Covering a molecule with small reduced density matrices: 7 electrons in 6 orbitals of the radical [CH]=CNC with its H5–C1–C2–N dihedral at 180°

The radical C₃H₆N (SMILES [CH]=CNC, with its heavy atoms numbered from the left), turned about its C1–C2 bond so that the dihedral H5–C1–C2–N is 180° (from 175°). Bond lengths in Å: C1–C2 1.30; C1–H5 1.06. We keep 7 electrons in 6 localized ROHF/6-31G orbitals of the doublet, and freeze the other 24. Filled in the mean field: 1 = σ(C1–H5), 2 = sp(N), 3 = π(C1–C2). Half filled: 4 = sp(C1). Empty: 5 = π*(C1–C2), 6 = σ*(C1–H5).

H = Σ h_pq E_pq + ½ Σ (pq|rs)(E_pq E_rs − δ_qr E_ps), where E_pq = a_p†a_q + b_p†b_q, and a and b annihilate up and down electrons. Our bounds are for this finite model, defined by these rounded integrals, with h_pq = h_qp, (pq|rs) = (qp|rs) = (rs|pq) and all others zero. Repulsion integrals under 5 were replaced by their mean field. All energies are in millihartree.
h11 = −2942, h22 = −2191, h33 = −2492, h44 = −2535, h55 = −2198, h66 = −1982, h12 = −1, h14 = −26, h16 = −295, h23 = 32, h24 = 12, h25 = −80, h34 = 1, h35 = −198, h45 = 2, h46 = 45, h56 = 4
(11|11) = 693, (11|22) = 175, (11|33) = 382, (11|44) = 468, (11|55) = 379, (11|66) = 650, (22|22) = 663, (22|33) = 258, (22|44) = 218, (22|55) = 309, (22|66) = 177, (33|33) = 459, (33|44) = 413, (33|55) = 459, (33|66) = 377, (44|44) = 572, (44|55) = 408, (44|66) = 458, (55|55) = 489, (55|66) = 374, (66|66) = 663
(13|13) = 25, (14|14) = 47, (15|15) = 29, (16|16) = 153, (23|23) = 8, (25|25) = 39, (34|34) = 20, (35|35) = 133, (36|36) = 14, (45|45) = 20, (46|46) = 33, (56|56) = 17
(11|14) = −19, (11|16) = 18, (11|23) = 25, (11|24) = −5, (11|25) = 44, (11|35) = 118, (11|46) = 29, (22|16) = 23, (22|23) = −13, (22|24) = 5, (22|25) = −101, (22|35) = −54, (22|46) = −16, (33|14) = 5, (33|16) = 78, (33|25) = 44, (33|35) = 7, (33|46) = −22, (44|14) = 43, (44|16) = 99, (44|23) = 19, (44|24) = −6, (44|25) = 40, (44|35) = 98, (44|46) = −10, (55|14) = 8, (55|16) = 81, (55|23) = −7, (55|25) = 37, (55|35) = −20, (55|46) = −19, (66|14) = −27, (66|16) = −8, (66|23) = 23, (66|24) = −5, (66|25) = 42, (66|35) = 110, (66|46) = 23
(12|13) = 6, (12|15) = 6, (13|15) = 26, (13|34) = 8, (13|36) = 16, (13|45) = 9, (13|56) = 18, (14|16) = 26, (14|35) = 12, (14|46) = 16, (15|34) = 9, (15|36) = 17, (15|45) = 12, (15|56) = 20, (16|23) = 7, (16|25) = 12, (16|35) = 35, (16|46) = −30, (23|35) = 30, (25|35) = 6, (34|45) = 18, (35|46) = 7, (36|56) = 15, (45|56) = 6

We want to raise a lower bound on the energy E of the lowest doublet by treating small clusters of orbitals exactly. Which clusters should they be, and how much does it matter that they agree where they overlap? The variational 2-RDM (two-electron reduced density matrix) lower bound, or bootstrap, is a semidefinite program. Its unknowns are the one- and two-body moments (expectation values), and it minimizes ⟨H⟩ under conditions that the true state meets. The moments that it finds, the minimizer, need not be those of any state. They can be taken real, and averaged over spin rotations. For an open shell, averaging over rotations makes the program smaller but the bound weaker. We start with the sum rules ⟨N⟩ = 7, ⟨E_pq N⟩ = 7⟨E_pq⟩ and ⟨S²⟩ = ¾, and with ⟨O†O⟩ ≥ 0 for every O that removes two electrons (the P condition), adds two (Q) or moves one (G). At each step we try several further conditions, and keep the cheapest that gains at least half as much as the best.

For orbital 1, say, α1 = a1†a1, β1 = b1†b1, α1′ = 1 − α1, n1 = E11, m1 = 2 − n1, q1 = n1 − 1, S1 is its spin, and z1, s1 and d1 project on zero, single and double occupation. A configuration lists the number of electrons in each orbital. The upper bound comes from a trial state, here the lowest doublet eigenvector, at −10690.439. Its main configurations, with their weights rounded down, are 222100 94.6%, 220120 3.1%, 221110 0.93%, 022102 0.62%, 121111 0.18%, 211120 0.09%. Numbers are computed in floating point unless they are called proved. Proved bounds are rounded outwards. Unproved energies and gains can be off by 1 in their last digit, as we round them so that they add up. Working uses the printed numbers, an expectation value given without working uses the unrounded moments, and a 0 may be a small number rounded.

Step 1. P, Q and G give −10696.725, which leaves a gap of 6.286. We show a few of the moments, rounded, in units of 10⁻⁴. We mostly pick ones that differ a lot from the trial state's, or that a test below depends on.
moment | meaning | trial state | minimizer
d5 | π*(C1–C2) doubly occupied | 333 | 399
d6 | σ*(C1–H5) doubly occupied | 70 | 103
m1n5 | holes in σ(C1–H5) times electrons in π*(C1–C2) | 47 | 162
m3n5 | holes in π(C1–C2) times electrons in π*(C1–C2) | 1393 | 1585
S3·S4 | spin correlation of π(C1–C2) and sp(C1) | −34 | 38
E61² | a pair from σ(C1–H5) to σ*(C1–H5) | −1607 | −1788
E43E54 | electrons from π(C1–C2) to sp(C1) and from sp(C1) to π*(C1–C2) | −1280 | −1730
Against the trial state, the minimizer changes the terms of H that move no electrons by +7.50. Among the others, it saves most on moving a pair from σ(C1–H5) to σ*(C1–H5) (−2.77), then an electron from π(C1–C2) to π*(C1–C2) (−2.30), then a pair from π(C1–C2) to π*(C1–C2) (−1.75).

Erdahl's T1 condition is ⟨O†O + OO†⟩ ≥ 0 for any sum O of products of three annihilators. The three-body terms cancel. T2 is like T1, but for products of a creator followed by two annihilators. The negative eigenvalues of the whole T1 matrix, over spin orbitals, add up to −1162 in those units, with most weight on products of the orbitals 345 (25%), 146 (11%), 156 (11%) and 136 (9%). Those of T2 add up to −5696, led by 3†34 (7%), 5†45 (7%), 5†35 (7%) and 3†35 (6%).

To find the numbered tests, we scan thousands of simple inequalities at the minimizer, and pick a few that it breaks, favouring short ones with a large estimated gain.

(1) This tests the amplitude for moving an electron from π(C1–C2) to π*(C1–C2) with the T1 operators u = a3b4a5, v = a3b3a4 and w = a4a5b5, writing (u,v) for ⟨u†v + vu†⟩.
(u,u) = ⟨α3β4α5 + α3′β4′α5′⟩ = ⟨α3′ − α3′β4 − α3′α5 + β4α5⟩ = 415 − 230 − 393 + 242 = 34
(v,v) = ⟨α3β3α4 + α3′β3′α4′⟩ = ⟨α4 + α3′β3′ − α3′α4 − β3′α4⟩ = 5016 + 382 − 205 − 230 = 4963
(w,w) = ⟨α4α5β5 + α4′α5′β5′⟩ = ⟨1 − α4 − α5 − β5 + α4α5 + α4β5 + α5β5⟩ = 10000 − 5016 − 424 − 424 + 200 + 242 + 399 = 4977
(u,v) = ⟨a5†b4†b3a4⟩ = −614
(u,w) = ⟨−a4†b5†b4a3⟩ = 614
(v,w) = ⟨a5†b5†b3a3⟩ = −1797
For O = 12u + v − w, (O,O) = 144(34) + 4963 + 4977 + 24(−614) − 24(614) − 2(−1797) = −11042, which is impossible. The trial state gives 2318.

(2) X = α4 + α5 + α6 − β5 − β6 takes integer values, so X(X − 1) ≥ 0.
⟨½X(X − 1)⟩ = ⟨β5 + β6 + α4α5 − α4β5 + α4α6 − α4β6 − α5β5 + α5α6 − β5α6 − α5β6 + β5β6 − α6β6⟩ = 424 + 108 + 200 − 242 + 51 − 48 − 399 + 32 − 40 − 40 + 32 − 103 = −25, which is impossible. The trial state gives 15.7.

We can ask that a few orbitals have a positive reduced density matrix, with only the electron numbers and spins that the other orbitals can complete. Its higher moments are new unknowns, shared with any other condition on those orbitals.
A condition's cost is its number of Lagrange multipliers: one for an equation or inequality, and r(r + 1)/2 for each spin block with r rows, which makes 2034 for P, Q and G. Its least eigenvalue is that of its matrix at the current minimizer, in the moments' units, with a row for each distinct product of operators. Its gain is the rise in the bound when we add it and solve again. A density matrix has a row for each allowed state. Higher moments are chosen to make the least eigenvalue as large as possible, even where kept conditions share them.
We rank the small sets of orbitals by an estimate of their gain, and try the leading ones and a few others. Once we have kept two sets of four orbitals, we rank only sets of three, and try a set of four only if a test points to it or it was a runner-up in the last step.
condition | cost | least eigenvalue | gain
density matrix of {1,4,5} | 104 | −1.8 | 0.233
density matrix of {1,4,6} | 104 | −4.1 | 1.187
density matrix of {1,5,6} | 104 | −1.5 | 0.332
density matrix of {3,4,5} | 104 | −16 | 1.499
density matrix of {4,5,6} | 104 | −1.3 | 0.158
density matrix of {1,3,4,5} | 846 | −4.7 | 2.481
density matrix of {3,4,5,6} | 846 | −4.7 | 2.075
We keep the density matrix of {3,4,5}, and the gap falls to 4.787.

T2′ extends T2 by letting each of its two squares add its own single annihilators, on any of the same orbitals, to O. Braces limit O to some orbitals. Doublet or quartet limits O to that spin. Three-positivity is ⟨O†O⟩ ≥ 0 for every O with terms of degree one and three, with the three-body moments as new unknowns.
How much of that density matrix was needed? Each of these follows from it, and is tried in its place.
condition | cost | least eigenvalue | gain | part of its gain
T1 on {3,4,5} | 37 | −131 | 1.025 | 68%
quartet T2 on {3,4,5} | 45 | −59 | 0.555 | 37%
density matrices of {3,4}, {3,5} and {4,5} | 45 | −11 | 0.044 | 3%
T2′ on {3,4,5} | 606 | −199 | 1.423 | 95%
T1 on {3,4,5} plus T2′ on {3,4,5} | 643 | – | 1.423 | 95%
three-positivity on {3,4,5} | 1094 | −135 | 1.465 | 98%

Step 2.
moment | meaning | trial state | minimizer
z1 | σ(C1–H5) empty | 71 | 99
m1n5 | holes in σ(C1–H5) times electrons in π*(C1–C2) | 47 | 151
n5n6 | electrons in π*(C1–C2) times electrons in σ*(C1–H5) | 35 | 137
S1·S3 | spin correlation of σ(C1–H5) and π(C1–C2) | −17 | −30
E61² | a pair from σ(C1–H5) to σ*(C1–H5) | −1607 | −1758

(3) W = 3 S1·S3 − S1·S5 vanishes unless σ(C1–H5) has an unpaired electron. If only orbital 3 has one too, W ≥ −9/4, and if only 5 has, W ≥ −¼. If both have, W is ½ in the quartet and −½ ± ½√13 in the doublets. So, rounding down, W ≥ −(19/8) s1.
⟨(19/8) s1 + 3 S1·S3 − S1·S5⟩ = (19/8)(16) + 3(−30) − 0 = −52, which is impossible. The trial state gives 43.

(4) The spin of σ(C1–H5) can't pair fully with π(C1–C2) and σ*(C1–H5) at once. They have spin j ≤ 1, and its product with a spin ½ is at least −(j + 1)/2. So S1·(S3 + S6) ≥ −s1.
⟨s1 + S1·S3 + S1·S6⟩ = 16 + (−30) + (−2) = −16, which is impossible. The trial state gives 22.1.

An independent density matrix keeps its higher moments to itself, which matters only if it has two or more orbitals in common with another.
condition | cost | least eigenvalue | gain if independent | gain
density matrix of {1,3,4} | 104 | −2.7 | 0.444 | 0.454
density matrix of {1,3,5} | 104 | −0.80 | 0.203 | 0.204
density matrix of {1,3,6} | 104 | −1.2 | – | 0.336
density matrix of {1,4,6} | 104 | −4.9 | – | 1.083
density matrix of {2,3,5} | 104 | −0.34 | 0.028 | 0.060
density matrix of {1,3,4,5} | 846 | −1.3 | 0.982 | 0.982
density matrix of {1,3,4,6} | 846 | −1.6 | 2.785 | 2.812
density matrix of {1,3,5,6} | 846 | −0.78 | 1.744 | 1.745
We keep the density matrix of {1,3,4,6}, and the gap falls to 1.975.

Step 3.
moment | meaning | trial state | minimizer
z1 | σ(C1–H5) empty | 71 | 86
m1n5 | holes in σ(C1–H5) times electrons in π*(C1–C2) | 47 | 131
n5n6 | electrons in π*(C1–C2) times electrons in σ*(C1–H5) | 35 | 106
S1·S5 | spin correlation of σ(C1–H5) and π*(C1–C2) | 1 | 17
E61² | a pair from σ(C1–H5) to σ*(C1–H5) | −1607 | −1700

The negative eigenvalues of T1 add up to −371, led by 156 (20%), 345 (14%), 136 (12%) and 135 (11%). Those of T2 add up to −1722, led by 5†45 (5%), 1†15 (5%), 6†56 (5%) and 6†36 (4%).

(5) The spin of π*(C1–C2) can couple to σ(C1–H5) only while that holds one electron, and S1·S5 is −¾ in a singlet and ¼ in a triplet. So S1·S5 ≤ ¼ s1.
⟨¼ s1 − S1·S5⟩ = ¼(31) − 17 = −9.25, which is impossible. The trial state gives 8.6.

condition | cost | least eigenvalue | gain if independent | gain
density matrix of {1,5} | 15 | −4.6 | – | 0.027
density matrix of {1,2,4} | 104 | −0.09 | 0.000 | 0.000
density matrix of {1,3,5} | 104 | −1.3 | 0.040 | 0.056
density matrix of {1,4,5} | 104 | −2.2 | 0.111 | 0.143
density matrix of {1,5,6} | 104 | −1.1 | 0.031 | 0.076
density matrix of {1,3,4,5} | 846 | −1.3 | 0.374 | 0.493
density matrix of {1,3,5,6} | 846 | −0.93 | 0.666 | 0.805
We keep the density matrix of {1,3,5,6}, and the gap falls to 1.170.

Step 4.
moment | meaning | trial state | minimizer
m1n5 | holes in σ(C1–H5) times electrons in π*(C1–C2) | 47 | 82
m2n6 | holes in sp(N) times electrons in σ*(C1–H5) | 2 | 21
n5n6 | electrons in π*(C1–C2) times electrons in σ*(C1–H5) | 35 | 70
E53² | a pair from π(C1–C2) to π*(C1–C2) | −3462 | −3505
E61² | a pair from σ(C1–H5) to σ*(C1–H5) | −1607 | −1640
Against the trial state, the minimizer changes the terms of H that move no electrons by +2.04. Among the others, it saves most on moving a pair from π(C1–C2) to π*(C1–C2) (−0.58), then a pair from σ(C1–H5) to σ*(C1–H5) (−0.51), then two electrons from π(C1–C2) and sp(C1) to π*(C1–C2) and σ*(C1–H5) (−0.31).

condition | cost | least eigenvalue | gain if independent | gain
density matrix of {1,2,3} | 104 | −0.33 | 0.029 | 0.029
density matrix of {1,4,5} | 104 | −0.78 | 0.026 | 0.081
density matrix of {2,3,4} | 104 | −0.12 | 0.006 | 0.007
density matrix of {2,3,6} | 104 | −0.27 | 0.029 | 0.033
density matrix of {1,3,4,5} | 846 | −1.3 | 0.376 | 0.562
We keep the density matrix of {1,3,4,5}, and the gap falls to 0.608.

Step 5.
moment | meaning | trial state | minimizer
q4 | excess electrons in sp(C1) | 2 | 11
m1m2 | holes in σ(C1–H5) times holes in sp(N) | 2 | 22
m2n6 | holes in sp(N) times electrons in σ*(C1–H5) | 2 | 19
E53² | a pair from π(C1–C2) to π*(C1–C2) | −3462 | −3480
E51E43 | electrons from σ(C1–H5) to π*(C1–C2) and from π(C1–C2) to sp(C1) | −151 | −245

The negative eigenvalues of T1 add up to −152, led by 345 (20%), 356 (14%), 156 (14%) and 146 (10%). Those of T2 add up to −505, led by 5†45 (10%), 4†35 (8%), 6†35 (6%) and 5†56 (4%).

condition | cost | least eigenvalue | gain if independent | gain
density matrix of {1,2,3} | 104 | −0.33 | 0.043 | 0.045
density matrix of {2,3,4} | 104 | −0.10 | 0.028 | 0.035
density matrix of {2,3,5} | 104 | −0.16 | 0.033 | 0.093
density matrix of {2,3,6} | 104 | −0.19 | 0.022 | 0.023
The last addition has raised the gain of the density matrix of {1,2,3} from 0.029 to 0.045. We keep the density matrix of {2,3,5}, and the gap falls to 0.515.

These five additions cost 2746. Leaving out each addition in turn would lose 0.000, 1.357, 0.917, 0.598 and 0.093. So the density matrix of {3,4,5} could now be dropped. For comparison, P, Q and G would leave 2.328 with the density matrices of all triples at a cost of 2080, or 1.016 with all of T1 at a cost of 2695, or 0.087 with all of T2′ at a cost of 30201.

For the member of the multiplet with Sz = S, which S₊ annihilates, instead of the average over rotations, P, Q and G alone would cost 5772 and leave an energy gap of 2.497.

For the conditions that we kept, the Lagrange multipliers write H as a constant plus terms with nonnegative expectation values (a sum-of-squares certificate, too long to print). Rounding them and the trial state, checking in exact arithmetic and rounding the result outwards proves −10690.955 ≤ E ≤ −10690.438.
Evaluating the certificate in the trial state shows where the remaining gap is, rounded so as to add up: 0.062 in P, 0.059 in Q, 0.228 in G, 0.029 in the density matrix of {1,3,4,6}, 0.058 in the density matrix of {1,3,5,6}, 0.055 in the density matrix of {1,3,4,5} and 0.024 in the density matrix of {2,3,5}. The other condition has under 0.001.